Whole electrons as constraints: KrN⁺ as its bond stretches, (8e, 8o)

The bond length is set to r = 1.87, 3.7, 4.7 and 6 Å. At each point H is the Coulomb Hamiltonian of 8 electrons in the 8 active orbitals of a ¹A₁ CASSCF/def2-SVP solution, with 17 inner orbitals (10 a₁, 1 a₂, 3 b₁, 3 b₂) kept full. This finite model is defined by its integrals in double precision, and its lower bounds say nothing about the continuum.

The active orbitals are rotated to diagonalize their Löwdin population on one side of the bond, A (Kr), assigned to A if that exceeds ½, and made natural within each side. At 6 Å, A has orbitals 1 and 2 of these (C2v labels), where outer means beyond the valence shells:
1 (b₁): Kr 4pπ
2 (b₂): Kr 4pπ
3 (a₁): N 2sσ
4 (b₂): N 2pπ
5 (b₁): N 2pπ
6 (a₁): N 2pσ
7 (a₂): outer N dδ
8 (a₁): outer N d

E(r) is H's lowest singlet eigenvalue, in millihartree (mEh) from −2805.504 hartree, and the stretching energy is E(6 Å) − E(1.87 Å). Do the density-matrix lower bounds share out fractions of an electron, and what does it buy to forbid that?

Energy bounds are rounded outwards (lower ones down, upper ones up). The gaps and percentages that follow come from the printed numbers.

⟨H⟩ is linear in the one- and two-electron density matrices (the moments), so its minimum under conditions that every state obeys is a lower bound, here certified in interval arithmetic. The minimizing moments are called the optimum. With annihilators a, occupations n = a†a and their total N, ⟨B†B⟩ ≥ 0 for any linear combination B of monomials aa (D), a†a† (Q) or a†a (G). For aaa (T1) or a†aa (T2), the three-electron terms cancel in ⟨B†B + BB†⟩ ≥ 0. The moments are spin-invariant, and obey the sum rules ⟨X(N − 8)⟩ = ⟨XS_z⟩ = 0 for X = 1 or a†a.

A count K, meaning a sum of occupations with integer coefficients, has integer eigenvalues, so ⟨(K − j)(K − j − 1)⟩ ≥ 0 for every whole j. This cut is linear in the moments. It says that if ⟨K⟩ has the fractional part f, then K's variance is at least f(1 − f), where G only asks for 0.

Full CI gives a numerically exact trial state Ψ, and a stretching energy of 48.61 mEh. Each lower bound below is followed by its gap to the trial energy, as a share of that. N_A counts the active electrons on A, and is listed by its mean and variance (rounded and uncertified).
r | E ≤ | N_A in Ψ | E ≥ by DQG | its N_A | E ≥ by DQG+T1+T2 | its N_A
1.87 Å | −0.220 | 4.740, 0.397 | −8.98 (18%) | 4.725, 0.393 | −0.809 (1.2%) | 4.738, 0.393
3.7 Å | 44.194 | 4.000, 0.000 | 30.41 (28%) | 3.987, 0.012 | 43.912 (0.58%) | 4.000, 0.000
4.7 Å | 47.854 | 4.000, 0.000 | 33.61 (29%) | 3.985, 0.014 | 47.553 (0.62%) | 4.000, 0.000
6 Å | 48.390 | 4.000, 0.000 | 34.11 (29%) | 3.985, 0.015 | 48.088 (0.62%) | 4.000, 0.000
At 6 Å neither optimum clearly breaks the cut for N_A, but other counts can still be too sharp. (A's number of orbitals is 2 at 6 Å but 3 at 1.87 Å, which shifts N_A between rows by itself.)

At 6 Å, Ψ has the leading weights |22220000⟩ 0.532, |22202000⟩ 0.439, |22020200⟩ 0.011, |22002200⟩ 0.0093 (digits are occupations), and the mean occupations 2.00, 2.00, 1.95, 1.09, 0.91, 0.04, 0.01, 0.00. The DQG optimum has 1.99, 1.99, 1.95, 1.12, 0.81, 0.12, 0.01, 0.01. A search over coefficients 0 and ±1 now adds, at first one at a time, cuts that are violated by over 0.001 (n with no arrow counts both spins). Each line describes the optimum under the cuts above it, only the first few are shown, and a sum marked ≈ was taken before rounding. From DQG, each line's cut is the best of up to six tried.

From DQG, where E ≥ 34.11:
K = n₃ + n₅↑ + n₆ + n₇↑ has the mean 2.481 and the variance 0.235, below 0.481×0.519 = 0.250 (in Ψ, 2.448 and 0.250). Imposing ⟨(K − 2)(K − 3)⟩ ≥ 0 gives E ≥ 34.15, with 0.3% of the gap closed.
K = n₁ + n₂ + n₃↓ + n₈ − n₃↑ − n₆↑ has the mean 3.929 and the variance 0.051, below 0.929×0.071 = 0.066 (in Ψ, 3.981 and 0.030). Imposing ⟨(K − 3)(K − 4)⟩ ≥ 0 gives E ≥ 34.51, with 2.8% of the gap closed so far.
K = n₁ + n₂ + n₈↓ has the mean 3.9908 and the variance 0.0062, below 0.9908×0.0092 = 0.0091 (in Ψ, 4.0007 and 0.0007). Imposing ⟨(K − 3)(K − 4)⟩ ≥ 0 gives E ≥ 34.76, with 4.6% of the gap closed so far.
K = n₁ + n₂ + n₃↑ + n₇ has the mean 4.9739 and the variance 0.0194, below 0.9739×0.0261 = 0.0254 (in Ψ, 4.9838 and 0.0242). Imposing ⟨(K − 4)(K − 5)⟩ ≥ 0 gives E ≥ 34.81, with 4.9% of the gap closed so far.

At 3.7 Å, the orbitals are 1 [Kr 4pπ, b₂], 2 [Kr 4pπ, b₁], 3 [N 2sσ, a₁], 4 [N 2pπ, b₂], 5 [N 2pπ, b₁], 6 [N 2pσ, a₁], 7 [outer N dδ, a₂] and 8 [outer N d, a₁], with the first 2 on A. Ψ has the leading weights |22220000⟩ 0.532, |22202000⟩ 0.440, |22020200⟩ 0.010, |22002200⟩ 0.0091, and the mean occupations 2.00, 2.00, 1.95, 1.09, 0.91, 0.04, 0.01, 0.00. The DQG optimum has 1.99, 1.99, 1.95, 1.11, 0.83, 0.10, 0.01, 0.01.

From DQG, where E ≥ 30.41:
K = n₃ + n₅↑ + n₆ + n₇↑ has the mean 2.473 and the variance 0.236, below 0.473×0.527 = 0.249 (in Ψ, 2.449 and 0.250). Imposing ⟨(K − 2)(K − 3)⟩ ≥ 0 gives E ≥ 30.45, with 0.3% of the gap closed.
K = n₁ + n₂ + n₃↑ + n₈ − n₃↓ − n₆↓ has the mean 3.941 and the variance 0.043, below 0.941×0.059 = 0.056 (in Ψ, 3.981 and 0.030). Imposing ⟨(K − 3)(K − 4)⟩ ≥ 0 gives E ≥ 30.67, with 1.9% of the gap closed so far.
K = n₁↑ + n₂↑ + n₄ + n₅↑ + n₈↓ has the mean 3.5272 and the variance 0.2445, below 0.5272×0.4728 = 0.2493 (in Ψ, 3.5467 and 0.2485). Imposing ⟨(K − 3)(K − 4)⟩ ≥ 0 gains next to nothing.
K = n₄↑ + n₈↑ − n₈↓ has the mean 0.5562 and the variance 0.2452, below 0.5562×0.4438 = 0.2468 (in Ψ, 0.5466 and 0.2479). Imposing ⟨K(K − 1)⟩ ≥ 0 gives E ≥ 31.05, with 4.6% of the gap closed so far.
K = n₁ + n₂ + n₈↓ has the mean 3.9918 and the variance 0.0064, below 0.9918×0.0082 = 0.0081 (in Ψ, 4.0004 and 0.0009). Imposing ⟨(K − 3)(K − 4)⟩ ≥ 0 gives E ≥ 31.13, with 5.2% of the gap closed so far.

The lower bounds after up to 45 such cuts each (at most 12 a round), with the share of each gap that the cut for N_A alone closes, and that all of them close (– if the search found none violated by over 0.001 at the start, or there was no gap):
r | DQG and cuts | N_A alone | all cuts | DQG+T1+T2 and cuts | N_A alone | all cuts
1.87 Å | −8.72 (17%) | – | 3.0% | −0.809 (1.2%) | – | –
3.7 Å | 31.50 (26%) | – | 7.9% | 43.912 (0.58%) | – | –
4.7 Å | 34.80 (27%) | – | 8.4% | 47.553 (0.62%) | – | –
6 Å | 35.30 (27%) | – | 8.3% | 48.088 (0.62%) | – | –

At 6 Å, DQG with cuts (6.0 s, the whole search included) is still looser than DQG+T1+T2 without (2.0 s). In this orbital space the stretching energy is at least 34.11 − (−0.220) = 34.33 mEh by DQG, and at least 48.088 − (−0.220) = 48.308 by DQG+T1+T2.